Casimir inequalities for the spin-½ Heisenberg comb on a J₁–J₂ backbone

Each cell n ∈ ℤ has spins aₙ and bₙ of length ½ (ħ = 1), and

H = Σₙ [−aₙ·aₙ₊₁ + aₙ·bₙ + aₙ·aₙ₊₂].

Bound the ground-state energy per cell, e, in exact rationals by adding angular momenta.

Bounds and percentage ranges are rounded outwards (lower ends down, upper ends up), but a fraction's decimal after ≈ is rounded to the nearest. The gap and percentages come from the printed bounds.

Averaged over n, let x = ⟨aₙ·aₙ₊₁⟩, y = ⟨aₙ·bₙ⟩ and z = ⟨aₙ·aₙ₊₂⟩, so that e = −x + y + z. A block here is two groups of spins, with one coupling inside each and one between them. The pairs in a group of total length A add up to [A(A + 1) − Σs(s + 1)]/2, and groups of lengths A ≥ B have a scalar product in [−B(A + 1), AB]. A block's lowest level, averaged over its images under the lattice's symmetries, is a linear inequality on the means, and a linear program combines these.

Single bonds give x ≤ 1/4, y ≥ −3/4 and z ≥ −3/4, so e ≥ −1/4 − 3/4 − 3/4 = −7/4 = −1.75.

Blocks of three spins:
- With a₁ + a₃ of length 0 or 1, −2 a₂·(a₁ + a₃) + a₁·a₃ is at least 0 − 3/4 = −3/4 or −1 + 1/4 = −3/4, so −4x + z ≥ −3/4 (the last optimum had −7/4).
- a₁·(b₁ + a₃) ≥ −½×(1 + 1), so y + z ≥ −1 (was −3/2).
Then e = (1/4)(−4x + z) + (1/4)y + (3/4)(y + z) ≥ −3/16 − 3/16 − 3/4 = −9/8 = −1.125. An optimal point is x = 1/8, y = −3/4, z = −1/4. Such blocks of four, five or six gain nothing in x, y and z alone.

Bring in the uncoupled p = ⟨aₙ·bₙ₊₁ + bₙ·aₙ₊₁⟩/2 and q = ⟨aₙ·bₙ₊₂ + bₙ·aₙ₊₂⟩/2, which must cancel in the end:
- With a₁ + b₁ of length 0 or 1, −2 a₂·(a₁ + b₁) + a₁·b₁ is at least 0 − 3/4 = −3/4 or −1 + 1/4 = −3/4, so −2x + y − 2p ≥ −3/4.
- With b₁ + a₂ of length 0 or 1, −2 a₃·(b₁ + a₂) + b₁·a₂ is at least 0 − 3/4 = −3/4 or −1 + 1/4 = −3/4, so −2x + p − 2q ≥ −3/4.
- a₃·(a₁ + b₃ + a₅) ≥ −½×(3/2 + 1), so y + 2z ≥ −5/4.
- (a₁ + b₁ + a₃)² ≥ 3/4 (spin ½ or more) puts its three pairs' sum at or above (3/4 − 3×3/4)/2, so y + z + q ≥ −3/4.
Then e = (1/6)(−2x + y − 2p) + (1/3)(−2x + p − 2q) + (1/6)(y + 2z) + (2/3)(y + z + q) ≥ −1/8 − 1/4 − 5/24 − 1/2 = −13/12 ≈ −1.0833. An optimal point is x = 7/60, y = −41/60, z = −17/60, p = −1/12, q = 13/60.

Bring in the uncoupled r = ⟨aₙ·bₙ₊₃ + bₙ·aₙ₊₃⟩/2 and t = ⟨bₙ·bₙ₊₄⟩, which must cancel in the end:
- With b₁ + a₂ + a₄ + b₅ of length 0, 1 or 2, −4 a₃·(b₁ + a₂ + a₄ + b₅) + b₁·a₂ + b₁·a₄ + b₁·b₅ + a₂·a₄ + a₂·b₅ + a₄·b₅ is at least 0 − 3/2 = −3/2, −2 − 1/2 = −5/2 or −4 + 3/2 = −5/2, so −8x + z + 2p − 8q + 2r + t ≥ −5/2.
- With a₃ + a₄ of length 0 or 1, −2 b₁·(a₃ + a₄) + a₃·a₄ is at least 0 − 3/4 = −3/4 or −1 + 1/4 = −3/4, so x − 2q − 2r ≥ −3/4.
- With b₁ + a₂ of length 0 or 1, −2 b₅·(b₁ + a₂) + b₁·a₂ is at least 0 − 3/4 = −3/4 or −1 + 1/4 = −3/4, so p − 2r − 2t ≥ −3/4.
Then e = (25/208)(−2x + y − 2p) + (1/104)(−4x + z) + (5/52)(−8x + z + 2p − 8q + 2r + t) + (5/104)(x − 2q − 2r) + (3/208)(y + 2z) + (45/52)(y + z + q) + (5/104)(p − 2r − 2t) ≥ −75/832 − 3/416 − 25/104 − 15/416 − 15/832 − 135/208 − 15/416 = −14/13 ≈ −1.0769. An optimal point is x = 3/26, y = −35/52, z = −15/52, p = −1/13, q = 11/52, r = 23/104, t = 3/26.

All two-group blocks of up to six among nine consecutive spins (ordered a₁, b₁, a₂, …), with 13 unknowns, give e ≥ −73/68 ≈ −1.0735 from 8 inequalities, a separate certificate that is not printed. The uncoupled p, q, r and t were picked with hindsight, by trying subsets of the means in this program's certificate.

From above, take products of blocks in which two groups at full length are coupled to their least total spin. The projection theorem gives the moments, and a bond between blocks has their product. Periods of 1, 2, 3 and 4 cells were searched.
- Single spins, repeated every four cells: point a₁, a₂, b₃, b₄ up and b₁, b₂, a₃, a₄ down. Then x = (2×1/4 − 2×1/4)/4 = 0, y = −1/4 and z = −1/4, so e ≤ −1/2 = −0.5.
- Pairs, repeated every cell: couple a₁ with b₁ to a singlet, so that ⟨a₁·b₁⟩ = −3/4. Then x = 0, y = −3/4 and z = 0, so e ≤ −3/4 = −0.75.
- Up to five spins: nothing lower was found.

Numerically, weighted clusters of 13 spins certify e ≥ −0.905 (4 s for the best cluster tried), and a matrix-product state of bond dimension 32 certifies e ≤ −0.890 (0.9 s). The gap between the rational bounds −73/68 (from all two-group blocks) and −3/4 is 0.324, about 36% of |e| ≈ 0.890. By the numerical bounds, the rational lower bound's own error is 52 to 57% of that gap.

The matrix-product state has x = 0.059, y = −0.641, z = −0.190, p = −0.067, q = 0.148, r = 0.051 and t = 0.047 (uncertified). Its excess over −14/13 is the sum of each inequality's slack times its multiplier:

inequality | slack | multiplier | product
−2x + y − 2p ≥ −3/4 | 0.125 | 25/208 | 0.015
−4x + z ≥ −3/4 | 0.324 | 1/104 | 0.003
−8x + z + 2p − 8q + 2r + t ≥ −5/2 | 0.669 | 5/52 | 0.064
x − 2q − 2r ≥ −3/4 | 0.411 | 5/104 | 0.020
y + 2z ≥ −5/4 | 0.229 | 3/208 | 0.003
y + z + q ≥ −3/4 | 0.067 | 45/52 | 0.058
p − 2r − 2t ≥ −3/4 | 0.487 | 5/104 | 0.023

These products, from the rounded means, add up to 0.186.

With coupling J on the y and z bonds, e = −x + Jy + Jz. Leaving out the uncoupled pairs, the inequalities above give:

J | optimal x, y, z | e ≥
0 to 1/4 | 1/4, −3/4, 1/4 | −1/4 − (1/2)J
1/4 to 4 | 1/8, −3/4, −1/4 | −1/8 − J